Delsarte–Yudin and Cohn–Woo three-point bounds for 50 particles on the sphere S⁶ with the Yukawa repulsion exp(−2r)/r

N = 50 classical particles lie on the unit sphere in ℝ⁷, and r is the chord between two. The energy E sums exp(−2r)/r over all 1225 pairs, and E₀ is its minimum.

Bounds are rounded outwards (lower ones down, upper ones up). The percentages that pairs and triples leave or close come from the printed bounds, and shares of the slack are rounded so that they add up.

Write exp(−2r)/r as f(t), with t = x·y = 1 − r²/2. The zonal polynomials of S⁶ are P₁ = t, P₂ = (7t² − 1)/6, P₃ = (3t³ − t)/2, P₄ = (33t⁴ − 18t² + 1)/16, P₅ = (143t⁵ − 110t³ + 15t)/48, … By the addition theorem, each structure factor S_k = 1 + (1/25) Σ_pairs P_k(t) is a sum of squares. For h = Σ c_k P_k,
E = 1250 c₀ − 25 h(1) + Σ_pairs (f − h) + 25 Σ_(k≥1) c_k S_k,
so E₀ ≥ 1250 c₀ − 25 h(1) if h ≤ f and c₁, c₂, … ≥ 0.

Where should h touch f? The uniform moments are ⟨t^j⟩ = 0, 1/7, 0, 1/21, 0, … If S₁ to S_m vanished, a particle's 49 partners would have Σ t^j = 50⟨t^j⟩ − 1 = −1, 43/7, −1, 29/21, −1, … up to j = m. Rule m, the Gauss or Radau quadrature for these sums, puts w partners at each root t of a polynomial. As f's derivatives are nonnegative, its Hermite interpolant there is an h ≤ f. Each has c_k ≥ 0, and proves E₀ ≥ 25 Σ w f. The last column is the rule's own 1 + Σ w P_(m+1)(t), which no real configuration can make negative. All entries are calculated from the unrounded t and w.
m | polynomial | t (w) | f(t) | lower bound | S_(m+1)
1 | 49t + 1 | −0.020 (49) | 0.04020 | 49.2 | −7.1
2 | (t + 1)(28t − 3) | −1 (5.65), 3/28 (43.35) | 0.009158, 0.05169 | 57.31 | −6.9
3 | 49t² + 7t − 6 | −3/7 (21), 2/7 (28) | 0.02013, 0.07663 | 64.207 | −1.0
4 | (t + 1)(27t² + t − 3) | −1 (0.78), −0.352 (23.11), 0.315 (25.11) | 0.009158, 0.02267, 0.08229 | 64.939 | 0.53
At m = 5, 45t³ + 63t² − t − 7 has a root outside (−1, 1). Rule 4 has S₆ = 3.4, S₇ = −0.014, S₈ = 0.84, S₉ = 0.35, S₁₀ = 2.1. Imposing S_k ≥ 0 up to k = 18 gives 64.940.

For an explicit h of degree 4, round the nodes to −1, −0.4, −0.4, 0.3, 0.3 (doubled where h is tangent). Calculated unrounded and shown to 6 decimals, f's divided differences are
order 0: 0.009158, 0.021037, 0.021037, 0.079288, 0.079288
order 1: 0.019799, 0.032658, 0.083215, 0.190656
order 2: 0.021431, 0.072224, 0.153486
order 3: 0.039072, 0.116088
order 4: 0.059244
h = 0.009158 + 0.019799(t + 1) + 0.021431(t + 1)(t + 0.4) + 0.039072(t + 1)(t + 0.4)² + 0.059244(t + 1)(t + 0.4)²(t − 0.3)
= 0.040937 + 0.079729t + 0.116643t² + 0.127937t³ + 0.059244t⁴
= 0.060422 + 0.122374 P₁ + 0.127678 P₂ + 0.085291 P₃ + 0.028724 P₄.
Here f − h = (t + 1)(t + 0.4)²(t − 0.3)² f⁽⁵⁾(ξ)/120 ≥ 0, h(1) = 0.424489 and E₀ ≥ 64.91.

Could real particles follow rule 4? Call its shells A, B, C. The polynomials ℓ_a = Σ ℓ_ak P_k that are 1 on shell a and 0 on the others are 0.0373 + 0.0435 P₁ + 1.0062 P₂, 0.3989 − 1.5833 P₁ − 1.9822 P₂, 0.5639 + 1.5399 P₁ + 0.976 P₂. Sums of their products would be uniform averages, so a pair in shell c, at t, would carry 50 Σ ℓ_ak ℓ_bk P_k(t)/n_k − ℓ_a(1)δ_bc − ℓ_b(1)δ_ac triangles with the other sides a and b, where n_k = 1, 7, 27 counts harmonics. The table uses the unrounded t and ℓ, and takes each triangle on one of its sides.
ab on c | Gram determinant | count
AA on A | −4 | −0.243
AB on A | −1.829 | 0.708
AC on A | −0.469 | −0.689
BB on A | −0.497 | −2.677
BC on A | −0.001 | 25.078
CC on A | −0.398 | 0.725
BB on B | 0.54 | 7.819
BC on B | 0.731 | 14.38
CC on B | 0.607 | 9.892
CC on C | 0.764 | 14.99
The count is negative for AA on A, AC on A and BB on A. The count is positive, although a negative determinant forbids the triangle, for AB on A, BC on A and CC on A.

For three distinct particles x, y, z let u = x·y, v = x·z, p = y·z − uv and q = (1 − u²)(1 − v²). The zonal polynomials of the azimuths about x become Q₀ = 1, Q₁ = p, Q₂ = (6p² − q)/5, Q₃ = (8p³ − 3pq)/5, Q₄ = (80p⁴ − 48p²q + 3q²)/35, Q₅ = (24p⁵ − 20p³q + 3pq²)/7, … Averaged over triples, M_k[i, j] = 48⟨u^i v^j Q_k⟩ + ⟨u^(i+j) (1 − u²)^k⟩ is positive semidefinite, by the same addition theorem, and the Gram determinant requires q ≥ p². A semidefinite program adds this up to total degree D, and interval arithmetic verifies its bound.
D | moments | nearest shells t (w) with w > 0.06, uncertified | lower bound | seconds
8 | 40 | −1 (0.7), −0.86 (0.2), −0.35 (23.1), 0.32 (25) | 64.973 | 0.3
10 | 66 | −1 (0.5), −0.87 (0.4), −0.36 (20.7), −0.22 (2.6), 0.32 (24.7) | 65.015 | 0.6
12 | 101 | …, −0.79 (0.2), −0.56 (2), −0.32 (21.4), 0.14 (0.9), 0.32 (23.9) | 65.038 | 3.3
14 | 146 | …, −0.61 (1.3), −0.34 (21.3), −0.15 (0.9), 0.15 (1.4), 0.33 (23.4) | 65.054 | 7.6
16 | 203 | …, −0.43 (1.8), −0.32 (20.4), 0.08 (0.2), 0.23 (3), 0.33 (21.6) | 65.057 | 18

The best of 1000 numerical descents has, numerically, 4 kinds of site (21 + 21 + 7 + 1), with t from −0.986 to 0.377. Its verified energy gives 65.057 ≤ E₀ ≤ 65.183. Random positions average 82.97, so the correlation energy (the amount that the upper bound saves) is 17.79. Pairs alone leave 1.4% of the correlation energy. Triples close 13.6% of that at D = 8, 30.9% at D = 10, 40.3% at D = 12, 46.9% at D = 14 and 48.1% at D = 16, leaving 0.71%.

At D = 10 the gain over pairs (uncertified) falls to 84% without M₀, 18% without M₁, 45% without M₂ and 31% without M₃. It stays above 95% without any one of q ≥ p², M₄ and M₅. At D = 16, S₁ to S₈ are 0, 0.00069, 0, 0.055, 0.60, 3.1, 0.25, 0.81 in the relaxed optimum (where 0 means under 10⁻⁴) and 6.5×10⁻⁵, 0.0033, 0.018, 0.14, 0.44, 3.2, 0.22, 0.81 in the trial. On the trial, the certificate's slack comes from M₃ (32%), penalized triangles (20%), M₂ (18%), M₀ (13%), M₁ (12%) and smaller terms (5%). No pair's slack can exceed the gap, so interval bounds on it show that a ground state has every r ≥ 0.38.